Extinction rate of a population with double branching, pair annihilation and coalescence

Each site of an infinite chain is empty (0) or holds a particle (1). Strings of adjacent sites change as follows:
1 → 0 at rate 1
010 → 111 at rate 0.25
11 → 00 at rate 0.25
11 → 10 and 11 → 01 at rate 1.5 each
Bound the gap α above the empty state: the supremum of the rates at which the mean particle number decays exponentially from every finite start.

Bounds are rounded outwards (lower ones down, upper ones up). Percentages come from the printed bounds.

Let [w] count the occurrences of a pattern w, with * for any site, and let a prime denote the expected rate of change. Empty sites can be eliminated, as in [10] = [1] − [11]. Then
[1]′ = −0.5[1] − 4.5[11] + 0.5[111]
[11]′ = 0.5[1] − 6.25[11] + 0.5[1*1] − 3.5[111] − 0.25[1*11] − 0.25[11*1] + 0.5[1111]
[111]′ = 0.25[1] − 0.5[11] + 0.5[1*1] − 9.75[111] − 3.5[1111] − 0.5[11*11] + 0.5[11111]

Lower bounds. These equations need not close. It is enough to find a combination F, at least a multiple of the particle number, with F′ ≤ −γF in every finite configuration; then α ≥ γ.
- F = [1] has F′ = −0.5[1] − 4.5[11] + 0.5[111]. On the configurations 1, 11, 101, 111, 1001, 1011, 1101, 1111, −F′/F is 0.50, 2.75, 0.50, 3.33, 0.50, 2.00, 2.00, 3.63. In general −F′ − 0.5F = 4[11] + 0.5[011] ≥ 0, so α ≥ 0.5.
- F = 15[1] − 7[11] = 8[1] + 7[01] has F′ = −11[1] − 23.75[11] − 3.5[1*1] + 32[111] + 1.75[1*11] + 1.75[11*1] − 3.5[1111]. On the configurations 1, 11, 101, 111, 1001, 1011, 1101, 1111, −F′/F is 0.73, 1.99, 0.85, 1.68, 0.73, 1.54, 1.54, 1.49. In general −F′ − 0.73F = 0.05[1] + 0.36[11] + 26.75[011] + 1.75[101] + 1.75[0011] + 1.75[0101] ≥ 0, so α ≥ 0.73.
- F = 6[1] − 5[11] + 2[111] = 3[1] + [01] + 2[010] has F′ = −5[1] + 3.25[11] − 1.5[1*1] + [111] + 1.25[1*11] + 1.25[11*1] − 9.5[1111] − [11*11] + [11111]. On the configurations 1, 11, 101, 111, 1001, 1011, 1101, 1111, −F′/F is 0.83, 0.96, 0.96, 0.90, 0.83, 0.92, 0.92, 1.40. In general −F′ − 0.83F = 0.02[1] + 0.32[11] + 0.25[0101] + 0.58[0110] + 0.25[1010] + 6.42[1111] + [01010] ≥ 0, so α ≥ 0.83.

Upper bounds. Ending the process once its particles span more than 3 sites only speeds the decay. The shapes 1, 11, 101, 111 then have the generator G = [[−1.25,0,0,0.25], [5,−5.25,0,0], [2,0,−2.5,0], [0.5,5,4,−9.5]]. The vector f = (14, 16, 17, 18) has −Gf = (13, 14, 14.5, 16) ≤ 0.929f, so α ≤ 0.929. Widths 2, 4, 6, 9, 12 with f optimized give 1.25, 0.8702, 0.86135, 0.860907, 0.860903 (the last in 4 s).

An F with F′ ≥ −γF likewise gives α ≤ γ. Linear programs over the patterns up to each length, verified in integers, give:
length | α ≥ | α ≤ | seconds
1 | 0.500 | 4.50 | 0.2
2 | 0.734 | 1.25 | 0.2
3 | 0.840 | 0.949 | 0.2
4 | 0.8578 | 0.877 | 0.3
5 | 0.86079 | 0.8639 | 0.4
6 | 0.860890 | 0.86150 | 0.8
8 | 0.860890 | 0.860930 | 20

So 0.860890 ≤ α ≤ 0.860903, a width of 0.0015% of the upper bound. Counts of single sites reach 58% of the upper bound.